Building a superpotential for the attractive Hellmann potential in two dimensions, one function at a time

In the continuum in two dimensions, H = −½∇² + V(r) in atomic units, with V(r) = −(1 + e^(−0.2r))/r. Bound the lowest level E with m = 0 and with |m| = 2 by factorizing H. Errors are relative to the binding energy.

Bounds are rounded outwards (lower ones down, upper ones up). Errors come from the printed numbers, unless stated otherwise; those marked "under" are worst cases, rounded up.

For m = 0 and any φ(r), let A = d/dr − 1/(2r) + φ. On reduced radial functions H = ½A†A + L, where L = V + ½(φ′ + φ/r − φ²), so E ≥ inf L (Barta), as A†A ≥ 0. If the solution of Au = 0 has a finite norm and energy, it gives the upper bound ⟨L⟩. Maximizing inf L is a convex problem. Of 27 candidate terms, each step adds the one that does best and can be rounded and proved in interval arithmetic, with near ties going to the shorter formula. A few of the others, picked by rank, are compared with it, using unrounded and uncertified optima. The tables give each step's bounds, L at a few radii, and the time to round and prove the lower bound. Errors are measured from the middle of the node count's interval.

1. Alone, a constant leaves an error of 2.5%. Using 1/(1 + r) instead would make it 9.2 times as large, and using e^(−r) instead would make it 10 times as large. With φ = 4, L = 1/r − 8 − e^(−0.2r)/r ≥ −8, tightest at r = ∞. Here u = √r exp(−4r).
2. Adding 1/(1 + r) removes 91% of the error. That gain would be 99% as large with e^(−r), under 1% with r/(1 + r²) and under 1% with 1/r. With φ = 3.955 + 0.05/(1 + r), L = 0.9775/r − 7.8210125 − e^(−0.2r)/r + 0.025/(r(1 + r)) − 0.19775/(1 + r) − 0.02625/(1 + r)² ≥ −7.823, tightest at r ≈ 0.11 and ∞. Here u = √r (1 + r)^(−0.05) exp(−3.955r).
3. Adding r e^(−r) removes 98% of the error. That gain would be 99% as large with e^(−2r), 92% with r e^(−r²) and under 1% with 1/√r. With φ = 3.951 + 0.04902/(1 + r) + 0.0433r e^(−r), L = 0.9755/r − 7.8052005 − e^(−0.2r)/r + 0.02451/(r(1 + r)) − 0.19367802/(1 + r) − 0.0257114802/(1 + r)² + 0.0433e^(−r) − 0.1927283r e^(−r) − 0.002122566r e^(−r)/(1 + r) − 0.000937445r²e^(−2r) ≥ −7.80527, tightest at r ≈ 0.29.
4. Adding r e^(−4r²) removes 77% of the error. That gain would be 78% as large with r/(0.25 + r²). With φ = 3.95 + 0.050003/(1 + r) + 0.0486r e^(−r) − 0.00364r e^(−4r²), φ′ = −0.050003/(1 + r)² + 0.0486(1 − r)e^(−r) + 0.00364(8r² − 1)e^(−4r²) and L ≥ −7.804968, tightest at r ≈ 0.14 and 0.48.

A validated node count gives −7.80487910 < E < −7.80487909.
step | lower | error | upper | error | L(0.01) | L(0.085) | L(0.21) | L(0.42) | L(0.9) | time
1 | −8 | 2.5% | −7.8048780 | 0.000014% | −7.80 | −7.80 | −7.80 | −7.81 | −7.82 | 3 ms
2 | −7.823 | 0.23% | −7.804865 | 0.00018% | −7.617 | −7.821 | −7.815 | −7.793 | −7.760 | 40 ms
3 | −7.80527 | 0.0050% | −7.80487890 | 2.5×10⁻⁶% | −7.80469 | −7.80514 | −7.80521 | −7.80497 | −7.79757 | 50 ms
4 | −7.804968 | 0.0011% | −7.804879040 | 7.0×10⁻⁷% | −7.804885 | −7.804963 | −7.804956 | −7.804957 | −7.80177 | 80 ms

Refitting without one term multiplies the final unrounded error by 260 (a constant), 2300 (1/(1 + r)), 40 (r e^(−r)) and 4.3 (r e^(−4r²)).

For |m| = 2, L = V + ½(φ′ + 5φ/r − φ²).

1. Alone, 1/(10 + r) leaves an error of 13%. Using e^(−0.1r) instead would make it 1.4 times as large, and using 1/√r instead would make it 2.8 times as large. With φ = 10/(10 + r), L = −1/r − e^(−0.2r)/r + 25/(r(10 + r)) − 55/(10 + r)² ≥ −0.202, tightest at r ≈ 3.2. Here u = r^(5/2) (10 + r)⁻¹⁰.
2. Adding a constant removes 99% of the error. That gain would be 97% as large with r/(100 + r²). With φ = 2.47/(10 + r) + 0.5608, L = 0.402/r − 0.15724832 − e^(−0.2r)/r + 6.175/(r(10 + r)) − 1.385176/(10 + r) − 4.28545/(10 + r)² ≥ −0.17977, tightest at r ≈ 2.9 and 12. Here u = r^(5/2) (10 + r)^(−2.47) exp(−0.5608r).
3. Adding e^(−0.5r) removes 97% of the error. That gain would be 98% as large with 1/(5 + r). With φ = 2.576/(10 + r) + 0.554637 − 0.01223e^(−0.5r), L = 0.3865925/r − 0.1538111008845 − e^(−0.2r)/r + 6.44/(r(10 + r)) − 1.428744912/(10 + r) − 0.030575e^(−0.5r)/r + 0.00984071051e^(−0.5r) − 4.605888/(10 + r)² + 0.03150448e^(−0.5r)/(10 + r) − 0.00007478645e^(−r) ≥ −0.179455, tightest at r ≈ 2.9 and 7.2.

A validated node count gives −0.179443640 < E < −0.179443638.
step | lower | error | upper | error | L(1) | L(2.4) | L(3.9) | L(5.9) | L(10) | time
1 | −0.202 | 13% | −0.1760 | 1.9% | −0.001 | −0.192 | −0.197 | −0.173 | −0.126 | 7 ms
2 | −0.17977 | 0.18% | −0.17944312 | 0.00029% | −0.17396 | −0.17966 | −0.17964 | −0.17944 | −0.17968 | 20 ms
3 | −0.179455 | 0.0063% | −0.1794436368 | under 2×10⁻⁶% | −0.179312 | −0.179451 | −0.179448 | −0.179448 | −0.179381 | 70 ms

At step 2 the dual optimum (uncertified), the lowest-energy distribution that these terms can't rule out, puts probabilities 0.822 and 0.178 at r ≈ 2.93 and 12.0. Its ⟨r⟩ ≈ 4.54 and ⟨V⟩ ≈ −0.453 compare with the true 4.11 and −0.452.

These factorizations alone put the excitation energy between 7.62542 and 7.62553.